A donor in a prolate valley and a magnetic field

The masses along x, y and z are 1, 1 and 20. In effective atomic units H = ½(p_x + A_x)² + ½(p_y + A_y)² + 0.025p_z² − 1/r, with A = 0.1(−y, x, 0) for a field B = 0.2. Enclose E, the lowest level with L_z = m = −2 and even parity under z → −z, in the 3D continuum.

Bounds are rounded outwards (lower ones down, upper ones up). Gaps and percentages come from the printed numbers.

Without the attraction the spectrum starts at E₀ = 0.1, the lowest Landau level.

Lowering every inverse mass to 0.05 and dropping the harmonic term leaves a Coulomb level with n = 3, so E ≥ −1/(2·0.05·3²) − 0.2 ≥ −1.3112. The kinetic energy contains 0.025(p_x² + p_y² + p_z²) and 0.475(p_x² + p_y²). Each can take part of the charge, as a Coulomb problem in 3 and 2 dimensions with n ≥ 3 and 5/2. Shares in the ratio 0.45 : 5.9375 give E ≥ −1/12.775 − 0.2 ≥ −0.2783. From above, the trial function r² e^(−λr) with nℓ = 3d has ⟨H⟩ = (121/280)λ² − (1/3)λ − 0.2 + 0.06/λ², and λ = 0.74 gives E ≤ −0.1004.

To prove E ≥ ε, show that H − ε has no negative eigenvalue. For a share t of the kinetic energy, write H − ε = [t(p² + λ²)/2 − 1/r] + W. The bracket is diagonal in the Sturmians, which are Coulomb functions with the common exponent λ and ⟨1/r⟩ = 1. Its entries are tλn − 1, with n = radial nodes + ℓ + 1, so only the first few are negative. W is a sum of squares ‖Xψ‖². Projecting each Xψ on a few Sturmians can only lower it, and leaves a finite matrix (Bazley–Fox).

Take t = 0.05, λ = 4.3 and ε = −0.3773, so that W = 0.475|p_x − ip_y − 0.1i(x − iy)|² + 0.00025(x² + y²) + 0.00005 in this sector, where |X|² means X†X. Drop the last term, which is positive. Let c₁ to c₈ be ψ's coefficients on (nℓ) = 3d, 4d, 5d, 5g, 6d, 6g, 7d, 7g. The bracket is nonnegative on all others, and on these it gives
  −0.355c₁² − 0.14c₂² + 0.075c₃² + 0.075c₄² + 0.29c₅² + 0.29c₆² + 0.505c₇² + 0.505c₈².
Projected on n ≤ 5, the term in |p_x − ip_y − 0.1i(x − iy)|² adds
  4.910(c₁ + 0.3557c₂ − 0.2223c₃ + 0.2618c₄ − 0.1167c₅ + 0.08381c₆ + 0.001804c₇ − 0.001051c₈)²
  + 4.567(c₂ + 0.04645c₃ − 0.008281c₄ − 0.3640c₅ + 0.2618c₆ + 0.005490c₇ − 0.003199c₈)².
The term in x² + y² adds
  1.132e-4(c₁ − (√6/2)c₂ + (√21/7)c₃ − (5√7/42)c₄ − (√14/28)c₅ + (√70/84)c₆)²
  + 1.698e-4(c₂ − (3√14/7)c₃ + (5√42/189)c₄ + (3√21/14)c₅ − 0.3524c₆ − (√21/21)c₇ + 0.1271c₈)²
  + 9.810e-5(c₃ − (31√6/52)c₅ + 0.5653c₇)²
  + 1.135e-4(c₄ − (7√10/26)c₆ + (2√55/65)c₈)²
  + 2.286e-5(c₅ − 0.6667c₇)²
  + 7.317e-5(c₆ − (√22/11)c₈)².
The sum has the diagonal 4.56, 5.05, 0.328, 0.412, 0.962, 0.638, 0.505, 0.505. Eliminating c₈ down to c₁ gives the pivots 0.505, 0.505, 0.638, 0.596, 0.391, 0.125, 0.972, 0.164. With no negative pivots, E ≥ −0.3773.

Now every square is projected on n ≤ N + 1 and ℓ ≤ max ℓ + 1. The upper bound is Rayleigh–Ritz's on n ≤ N, with its own λ, and both are checked in interval arithmetic.
N | max ℓ | functions | λ | t | lower | upper | gap/binding | seconds, given λ
3 | 2 | 1 | 5 | 0.049 | −0.56 | −0.100 | 2.1 | 0.03
4 | 3 | 2 | 4 | 0.049 | −0.37 | −0.107 | 1.2 | 0.03
5 | 4 | 4 | 3.5 | 0.049 | −0.24 | −0.115 | 0.57 | 0.03
7 | 6 | 9 | 3 | 0.049 | −0.144 | −0.1192 | 0.11 | 0.03
9 | 8 | 16 | 2.5 | 0.049 | −0.1216 | −0.12007 | 0.0069 | 0.03
12 | 11 | 30 | 2 | 0.049 | −0.120408 | −0.120322 | 3.9e-4 | 0.03
16 | 15 | 56 | 2.5 | 0.049 | −0.12038914 | −0.1203847 | 2.0e-5 | 0.04
22 | 19 | 108 | 2.5 | 0.049 | −0.12038843 | −0.12038820 | 1.0e-6 | 0.06
The binding energy obeys 0.22038820 ≤ E₀ − E ≤ 0.22038843, and relative gaps use its lower end. The earlier lower bounds fall short of the best upper one by 540% (heaviest mass), 72% (split charge) and 117% (the worked projection).

At N = 16 and ε = −0.12038914, W = 0.4755|p_x − ip_y − 0.1i(x − iy)|² + 0.000245(x² + y²) + 0.0005p_z² + 0.05256414. Without the term in |p_x − ip_y − 0.1i(x − iy)|², the bound is −1.05; without x² + y², the bound is −0.1255; without p_z², the bound is −0.12054.

Keeping only the lowest angular momenta, at N = 16 and the same λ, with t searched afresh:
max ℓ | its weight in ψ at N = 22 (uncertified) | lower | upper
2 | 0.8327 | none found | −0.109
4 | 0.1368 | −0.61 | −0.117
6 | 0.0250 | −0.1235 | −0.11946
8 | 0.0045 | −0.12061 | −0.12013
10 | 8.1e-4 | −0.120421 | −0.120323

The best Ritz function's moments (uncertified), with the first trial's in brackets, are ⟨1/r⟩ ≈ 0.254 (0.247), ⟨x² + y²⟩ ≈ 20.6 (21.9), ⟨z²⟩ ≈ 0.862 (3.65), ⟨p_x² + p_y²⟩ ≈ 0.445 (0.469) and ⟨p_z²⟩ ≈ 0.295 (0.0782).

Varying B:
B | E₀ | binding at least | at most
0.06 | 0.03 | 0.13696 | 0.13698
0.14 | 0.07 | 0.18988 | 0.18989
0.2 | 0.1 | 0.22038 | 0.22039
0.28 | 0.14 | 0.25470 | 0.25471

The sector's lowest level of H + gp_z² is concave in g, and its slope is the mean ⟨p_z²⟩. So the chords between lower bounds at ±g and E ≤ −0.12038820 enclose that mean.
g | lower at g | lower at −g | mean ≥ | ≤
0.007 | −0.11847865 | −0.12265958 | 0.272 | 0.325
0.0008 | −0.12015481 | −0.12062664 | 0.2917 | 0.2981
0.00008 | −0.12036486 | −0.12041204 | 0.2917 | 0.2980